Stretching zero-point energy of methylphosphine

Consider the 6 bonds of methylphosphine (SMILES CP), leaving out all other motion: 1 is C–P (1.873 Å, a = 1.52 Å⁻¹); 2 and 3 are C–H (1.101 Å, a = 1.93 Å⁻¹); 4 is C–H (1.099 Å, a = 1.95 Å⁻¹); 5 and 6 are P–H (1.431 Å, a = 1.63 Å⁻¹). With Δrᵢ a bond's extension and aᵢ its Morse parameter, let xᵢ = aᵢΔrᵢ ∈ ℝ, pᵢ = −i∂/∂xᵢ and yᵢ = 1 − exp(−xᵢ). Wilson's kinetic matrix and B3LYP/def2-SVP force constants, rounded and without couplings under 0.4%, give symmetric matrices g and f. In cm⁻¹, H = p·gp + y·fy, with

p·gp = 4.5p₁² + 67.5(p₂² + p₃²) + 68.9p₄² + 45.9(p₅² + p₆²) − 2.6(p₁p₂ + p₁p₃) − 3.4(p₁p₄ + p₂p₄ + p₃p₄) − 0.35(p₁p₅ + p₁p₆) − 3.1p₂p₃,
y·fy = 31000y₁² + 36000(y₂² + y₃²) + 35400y₄² + 30600(y₅² + y₆²) + 700(y₁y₂ + y₁y₃) + 420y₁y₄ + 510(y₁y₅ + y₁y₆) − 270(y₂y₆ + y₃y₅).

Bound its lowest eigenvalue E. All claims are about this model, not about experiment.

Bounds, including any figure marked "at least", are rounded outwards (lower ones down, upper ones up); within lower bounds, ε and d·η/2 are rounded up, and the bonds' energies down. The percentages below come from the printed numbers.

Uncoupled, each bond would be a Morse oscillator with energy √(gᵢᵢfᵢᵢ) − gᵢᵢ/4, in all 372.372 + 2·1541.971 + 1544.524 + 2·1173.658 = 7348.154. Since |2gᵢⱼpᵢpⱼ| ≤ ε(gᵢᵢpᵢ² + gⱼⱼpⱼ²) for ε = |gᵢⱼ|/√(gᵢᵢgⱼⱼ), and likewise for f, paying for the cross terms leaves the shares (0.727, 0.877, 0.877, 0.853, 0.987, 0.987) of the gᵢᵢ and (0.953, 0.984, 0.984, 0.993, 0.986, 0.986) of the fᵢᵢ. So E ≥ 310.06 + 2·1433.3 + 1422.64 + 2·1157.8 = 6914.9, and with one quantum in bond 1 the next level is at least 7530.13.

Completing a square with any vector field F(x) gives p·gp ≥ div F − F·g⁻¹F. Take F = N(y − η) for a matrix N with diagonal d, so that div F = Σdᵢ(1 − yᵢ), and put η = f⁻¹d/2. What remains is a quadratic form, and

E ≥ tr N − d·η/2 whenever f − Nᵀg⁻¹N ⪰ 0.

For N = diag(286.2, 1487, 1487, 1479.7, 1179.8, 1179.8) that matrix has the pivots 12400, 2780, 2270, 440, 139, 14.9, and E ≥ 7099.5 − 69.56. The choice N = √(gf) makes the matrix vanish. Its trace is half the sum of the harmonic frequencies 738.6, 2370.1, 2370.2, 3043.2, 3153.3, 3161.3, which before their rounding is at least 7418.423. It has d = (370.23, 1558.39, 1558.39, 1561.18, 1185.12, 1185.12) and η = (0.00501, 0.0217, 0.0217, 0.0220, 0.0194, 0.0194), whose unrounded values give d·η/2 ≤ 74.899.

From above, take the product of exp(−bᵢ(1 − mᵢ)xᵢ + bᵢyᵢ), with b = (83, 23.09, 23.09, 22.67, 25.82, 25.82) and means ⟨y⟩ = m = (0.00507, 0.0217, 0.0217, 0.022, 0.0194, 0.0194). Its energy is 3636.50 (kinetic) + 3636.81 (variances) + 74.94 (m·fm). Ritz's method multiplies it by polynomials in y. Each distance below is to the best opposite bound, 7343.54213 or 7343.54251, relative to the anharmonic correction 74.899.

method | bound | distance | time
N diagonal | ≥ 7029.94 | 419% | 40 ms
N on bonds that meet (24 entries) | ≥ 7332.9 | 14% | 40 ms
N full (36 entries) | ≥ 7343.524 | 0.025% | 10 ms
degree 0 (1 function) | ≤ 7348.3 | 6.4% | 40 ms
degree 2 (28 functions) | ≤ 7343.633 | 0.12% | 40 ms
degree 4 (210 functions) | ≤ 7343.5432 | 0.0014% | 70 ms
degree 6 (924 functions) | ≤ 7343.54251 | 0.00051% | 90 ms

Temple's inequality, with the variance 0.06805 at degree 6 and the next level's bound 7530.13, gives E ≥ 7343.54213. That beats the full N. So 7343.54213 ≤ E ≤ 7343.54251 for methylphosphine, and the uncoupled value is too high by at least 4.6.

Forcing some entries of N to zero, and maximizing its trace again, shows what the 5 kinds of pair with the largest |NᵢⱼNⱼᵢ| are worth; the loss is the fall in the lower bound. Couplings are relative to the geometric mean of the diagonal, and the correlation of the y's is the Ritz state's.

pairs | bonds | in g | in f | correlation | loss
(1,4) | C–P, C–H | −0.097 | 0.006 | −0.041 | 70
(2,4) (3,4) | C–H, C–H | −0.025 | 0 | −0.012 | 55
(2,3) | C–H, C–H | −0.023 | 0 | −0.011 | 35
(1,2) (1,3) | C–P, C–H | −0.075 | 0.010 | −0.034 | 71
(1,5) (1,6) | C–P, P–H | −0.012 | 0.008 | −0.009 | 2.0

For other masses, recalculate the full N, and the Ritz value at degree 6 with b and m adapted to the new g. A deuteron on bond 2 makes g₂₂ = 36.37 and 6935.711 ≤ E ≤ 6935.732. A deuteron on bond 4 makes g₄₄ = 37.12 and 6934.569 ≤ E ≤ 6934.592. A deuteron on bond 5 makes g₅₅ = 23.7 and 7015.536 ≤ E ≤ 7015.554. In this model deuterium therefore prefers bond 4 (C–H), by at least 1.1 cm⁻¹.

Gaps and ratios use the printed bounds unless stated. Intermediate decimals and uncertified values are each rounded from full precision. The final lower bound is from Temple's inequality.